Sobolev-type inequalities for a quadratic-plus-quartic potential in three dimensions

(a) A particle in three dimensions has H = −∇² + V with V = r⁴/2 + 9r² (ħ²/2m = 1). E₀ is its lowest energy with angular momentum ℓ = 1. Bound E₀ from below by integrals over the classically allowed region.
(b) As in (a), with ℓ = 2.
(c) As in (a), with ℓ = 3.

Bounds are rounded outwards (lower ones down, upper ones up), and integrals are rounded up. Gaps and percentages come from the rounded numbers as printed.

(a) Writing ψ = rYf(r), with Y a spherical harmonic, makes f a radial function in 5 dimensions, with ∇²f = f″ + 4f′/r and weight r⁴.

On the line, a well −v binds with energy at most κ², where κ^(2p − 1) = Cₚ∫vᵖ, C₁ = 1/2, C₂ = 3/16 and C₃ = 5/36 (Keller's sharp form of Sobolev's inequality). In the variable ln r, H ≥ μ says that the well r²(μ − V) binds with κ ≤ 3/2. V increases, so for μ = V(R) it is enough that Cₚ∫r^(2p − 1)(μ − V)ᵖ dr over (0, R) is at most (3/2)^(2p − 1).

With r = Rs, μ − V = a(1 − s⁴) + b(1 − s²), where a = R⁴/2 and b = 9R². Let Iₚ = ∫r^(2p − 1)(μ − V)ᵖ over (0, R).

I₁ = R²(a/3 + b/4) = R⁶/6 + 9R⁴/4. At R = 1.05, with each term rounded up, that is at most 0.224 + 2.735 = 2.959, within the allowed 3, so E₀ ≥ (1/2)·1.05⁴ + 9·1.05² > 10.5302.

I₂ = R⁴(a²/12 + 7ab/60 + b²/24) = R¹²/48 + 21R¹⁰/40 + 27R⁸/8. At R = 1.2, with each term rounded up, that is at most 0.19 + 3.26 + 14.52 = 17.97, within the allowed 18, so E₀ ≥ (1/2)·1.2⁴ + 9·1.2² = 8748/625 = 13.9968.

I₃ = R⁶(8a³/315 + 29a²b/560 + ab²/28 + b³/120) = R¹⁸/315 + 261R¹⁶/2240 + 81R¹⁴/56 + 243R¹²/40. At R = 1.17, with each term rounded up, that is at most 0.06 + 1.44 + 13.03 + 39.98 = 54.51, within the allowed 2187/40, so E₀ ≥ (1/2)·1.17⁴ + 9·1.17² > 13.2570.

Upper bound. The mean energy of any trial state is at least E₀. The state f = e^(−ar²/2) has ⟨rⁿ⁺²⟩/⟨rⁿ⟩ = (n + 5)/(2a), and kinetic energy 5a/2. So ⟨H⟩ = 5a/2 + 35/(8a²) + 45/(2a), which has a minimum near a = 3.18, and a = 13/4 gives E₀ ≤ 65/8 + 70/169 + 90/13 = 20905/1352 < 15.4623.

So 13.9968 ≤ E₀ ≤ 15.4623, a gap of 9.5% of the height above the bottom of the well. Numerically (uncertified) E₀ ≈ 15.45650. On the same scale the lower bounds 10.5302, 13.9968 and 13.2570 miss it by 32%, 9.4% and 14%, and the upper by 0.038%.

(b) Writing ψ = r²Yf(r), with Y a spherical harmonic, makes f a radial function in 7 dimensions, with ∇²f = f″ + 6f′/r and weight r⁶.

In the variable ln r, H ≥ μ says that the well r²(μ − V) binds with κ ≤ 5/2. V increases, so for μ = V(R) it is enough that Cₚ∫r^(2p − 1)(μ − V)ᵖ dr over (0, R) is at most (5/2)^(2p − 1).

With r = Rs, μ − V = a(1 − s⁴) + b(1 − s²), where a = R⁴/2 and b = 9R².

I₁ = R²(a/3 + b/4) = R⁶/6 + 9R⁴/4. At R = 1.15, with each term rounded up, that is at most 0.386 + 3.936 = 4.322, within the allowed 5, so E₀ ≥ (1/2)·1.15⁴ + 9·1.15² > 12.777.

I₂ = R⁴(a²/12 + 7ab/60 + b²/24) = R¹²/48 + 21R¹⁰/40 + 27R⁸/8. At R = 1.435, with each term rounded up, that is at most 1.59 + 19.44 + 60.69 = 81.72, within the allowed 250/3, so E₀ ≥ (1/2)·1.435⁴ + 9·1.435² > 20.653.

I₃ = R⁶(8a³/315 + 29a²b/560 + ab²/28 + b³/120) = R¹⁸/315 + 261R¹⁶/2240 + 81R¹⁴/56 + 243R¹²/40. At R = 1.43, with each term rounded up, that is at most 2 + 35.7 + 216.3 + 444.3 = 698.3, within the allowed 5625/8, so E₀ ≥ (1/2)·1.43⁴ + 9·1.43² > 20.494.

Upper bound. The state f = e^(−ar²/2) has ⟨rⁿ⁺²⟩/⟨rⁿ⟩ = (n + 7)/(2a), and kinetic energy 7a/2. So ⟨H⟩ = 7a/2 + 63/(8a²) + 63/(2a), which has a minimum near a = 3.22, and a = 13/4 gives E₀ ≤ 91/8 + 126/169 + 126/13 = 29491/1352 < 21.813.

So 20.653 ≤ E₀ ≤ 21.813, a gap of 5.3% of the height above the bottom of the well. Numerically (uncertified) E₀ ≈ 21.8094. On the same scale the lower bounds 12.777, 20.653 and 20.494 miss it by 41%, 5.3% and 6.0%, and the upper by 0.017%.

(c) Writing ψ = r³Yf(r), with Y a spherical harmonic, makes f a radial function in 9 dimensions, with ∇²f = f″ + 8f′/r and weight r⁸.

In the variable ln r, H ≥ μ says that the well r²(μ − V) binds with κ ≤ 7/2. V increases, so for μ = V(R) it is enough that Cₚ∫r^(2p − 1)(μ − V)ᵖ dr over (0, R) is at most (7/2)^(2p − 1).

With r = Rs, μ − V = a(1 − s⁴) + b(1 − s²), where a = R⁴/2 and b = 9R².

I₁ = R²(a/3 + b/4) = R⁶/6 + 9R⁴/4. At R = 1.25, with each term rounded up, that is at most 0.636 + 5.494 = 6.13, within the allowed 7, so E₀ ≥ (1/2)·1.25⁴ + 9·1.25² = 7825/512 > 15.283.

I₂ = R⁴(a²/12 + 7ab/60 + b²/24) = R¹²/48 + 21R¹⁰/40 + 27R⁸/8. At R = 1.61, with each term rounded up, that is at most 6.4 + 61.5 + 152.4 = 220.3, within the allowed 686/3, so E₀ ≥ (1/2)·1.61⁴ + 9·1.61² > 26.688.

I₃ = R⁶(8a³/315 + 29a²b/560 + ab²/28 + b³/120) = R¹⁸/315 + 261R¹⁶/2240 + 81R¹⁴/56 + 243R¹²/40. At R = 1.625, with each term rounded up, that is at most 20 + 276 + 1295 + 2060 = 3651, within the allowed 151263/40, so E₀ ≥ (1/2)·1.625⁴ + 9·1.625² = 223249/8192 > 27.252.

Upper bound. The state f = e^(−ar²/2) has ⟨rⁿ⁺²⟩/⟨rⁿ⟩ = (n + 9)/(2a), and kinetic energy 9a/2. So ⟨H⟩ = 9a/2 + 99/(8a²) + 81/(2a), which has a minimum near a = 3.27, and a = 10/3 gives E₀ ≤ 15 + 891/800 + 243/20 = 22611/800 < 28.264.

So 27.252 ≤ E₀ ≤ 28.264, a gap of 3.6% of the height above the bottom of the well. Numerically (uncertified) E₀ ≈ 28.2537. On the same scale the lower bounds 15.283, 26.688 and 27.252 miss it by 46%, 5.5% and 3.5%, and the upper by 0.036%.